Rotational levels of ¹²¹Sb¹²⁷I up to J = 80

For the ³Σ⁻ state of ¹²¹Sb¹²⁷I, with electron spin ignored, let ρ = r/(2.721 Å) > 0 be the scaled bond length and z = 1 − 1/ρ. At rotational quantum number J, in cm⁻¹,

H_J = 0.03677(−d²/dρ² + J(J + 1)/ρ²) + V, V = 275000z² − 408000z³ − 263000z⁴ − 849000z⁵ + 27000000z⁶.

The constant B = 0.03677 belongs to the reduced mass 61.916 u. V was fitted to CCSD(T)/def2-TZVPP energies from 2.49 to 3.04 Å (rms error 0.8 cm⁻¹ about its unrounded minimum) and made to keep a single well outside that range; the rounded numbers define H_J.

Bound the lowest eigenvalue E(J) for J ≤ 80, and the rotational constant B₀ = 0.03677⟨1/ρ²⟩ of the J = 0 state. All claims are about this model, not about experiment.

Bounds, including the coefficients of linear ones, the range of B₀'s percentage change and any figure marked "at least", are rounded outwards (lower ones down, upper ones up). Gaps and percentages come from the printed numbers.

By Sturm's theorem V ≥ 216700(z − 0.00016)² − 0.03 for all z < 1. The right side is Kratzer's potential, 216700/ρ² − 433330.7/ρ + 216630.6. Its 1/ρ² term joins the centrifugal one, leaving a Coulomb problem at any J. With g = 216700/0.03677 = 5893391.35 and n = ½ + √(g + (J + ½)²),

E(J) ≥ 216700·0.99984²·(1 − g/n²) − 0.03.

At J = 0, n = 2428.130862 and E ≥ 89.1; at J = 80, n = 2429.465130 and E ≥ 326.9. The curve 217000(z − 0.0003)² − 1, also under V and with its own g = 5901550.18, gives a lower bound β on the next level when n is raised by 1.

Trial functions ρ^p exp(−bρ) have rational moments. For J = 0 take p = 2732.1 and b = 2730, so that (5464.2 − k)⟨zᵏ⁺¹⟩ = (4.2 − 2k)⟨zᵏ⟩ + k⟨zᵏ⁻¹⟩ and ⟨z⟩ = 0.000769, ⟨z²⟩ = 0.000183352, ⟨z³⟩ = 2.882×10⁻⁷, ⟨z⁴⟩ = 1.01×10⁻⁷, ⟨z⁵⟩ = 1.41×10⁻¹⁰ and ⟨z⁶⟩ = 9.20×10⁻¹¹. The kinetic energy is 0.03677·2730²/5463.2 = 50.1617 and ⟨V⟩ = 50.4219 − 0.1176 − 0.0265 − 0.0001 + 0.0025. The sum ε, rounded up below, is an upper bound, and with the variance σ² Temple's lower bound is ε − σ²/(β − ε).

J | Kratzer's bound | p | b | ε | σ² | β | Temple's bound
0 | 89.1 | 2732.1 | 2730 | 100.442 | 6.17 | 266.5 | 100.404
20 | 104.6 | 2732.3 | 2730 | 115.864 | 6.17 | 281.9 | 115.826
40 | 149.4 | 2732.7 | 2730 | 160.650 | 6.16 | 326.7 | 160.612
60 | 223.5 | 2729.45 | 2726 | 234.771 | 6.18 | 400.7 | 234.733
80 | 326.9 | 2728.5 | 2724 | 338.180 | 6.18 | 504 | 338.142

At J = 80 the gap between the bounds, relative to the rotational energy 237.7, is 4.7% with Kratzer's curve (200 ms) and 0.016% with Temple's (70 ms, given β). Mixing in the powers ρ^(p−2) to ρ^(p+2) gives [338.169013, 338.169025], or 5.0×10⁻⁶% (4 ms, given β, p and b), and with ρ^(p−4) to ρ^(p+4) the gap is 4.2×10⁻⁷% (6 ms). Those nine functions give 100.431659 ≤ E(0) ≤ 100.431660, 115.853103 ≤ E(20) ≤ 115.853104, 160.638871 ≤ E(40) ≤ 160.638872, 234.760110 ≤ E(60) ≤ 234.760111 and 338.169022 ≤ E(80) ≤ 338.169023.

H_J is linear in λ = J(J + 1), so E is a minimum of linear functions and concave in λ. It lies above the chord from λ = 0 to 6480, and below the line given by the J = 0 trial function, whose ⟨1/ρ²⟩ is 5460²/(5464.2·5463.2). For all 81 values of J at once,

100.431 + 0.0366878λ ≤ E(J) ≤ 100.442 + 0.0367203λ.

At J = 40 (λ = 1640) this reads 160.598992 ≤ E ≤ 160.663292. The chord loses 0.040 there, against 11 for Kratzer's curve.

B₀ is the slope at λ = 0, so it lies between the slopes of the chords on either side. The operator is just as well defined for the unphysical λ = ±¼. Thirteen functions give E ≥ 100.42247913875 at λ = −¼, E ≤ 100.43165908725 at 0 and E ≥ 100.44083903511 at ¼, so 0.0367197914 ≤ B₀ ≤ 0.0367197940. Zero-point motion thus changes the rotational constant of ¹²¹Sb¹²⁷I by −0.1366% to −0.1365%. Dunham's first-order estimate, with ω = 2√(0.03677·275000) and a₁ = −408000/275000 − 2, is B + 3B²(1 + a₁)/ω = 0.036719910, too high by at least 1.1×10⁻⁷.

Concavity also makes the rigid rotor E(0) + B₀λ an upper bound. Its certified excess, beside the usual centrifugal estimate (0.03677²/275000)λ², is:

J | excess | estimate
20 | [0.0008673, 0.0008705] | 0.0008672676
40 | [0.0132448, 0.0132512] | 0.0132234
60 | [0.065984, 0.065997] | 0.065859
80 | [0.206884, 0.206904] | 0.206445

At J = 80 the estimate is too low by at least 0.00043.

Gaps and ratios use the printed bounds unless stated. Intermediate decimals and uncertified values are each rounded from full precision.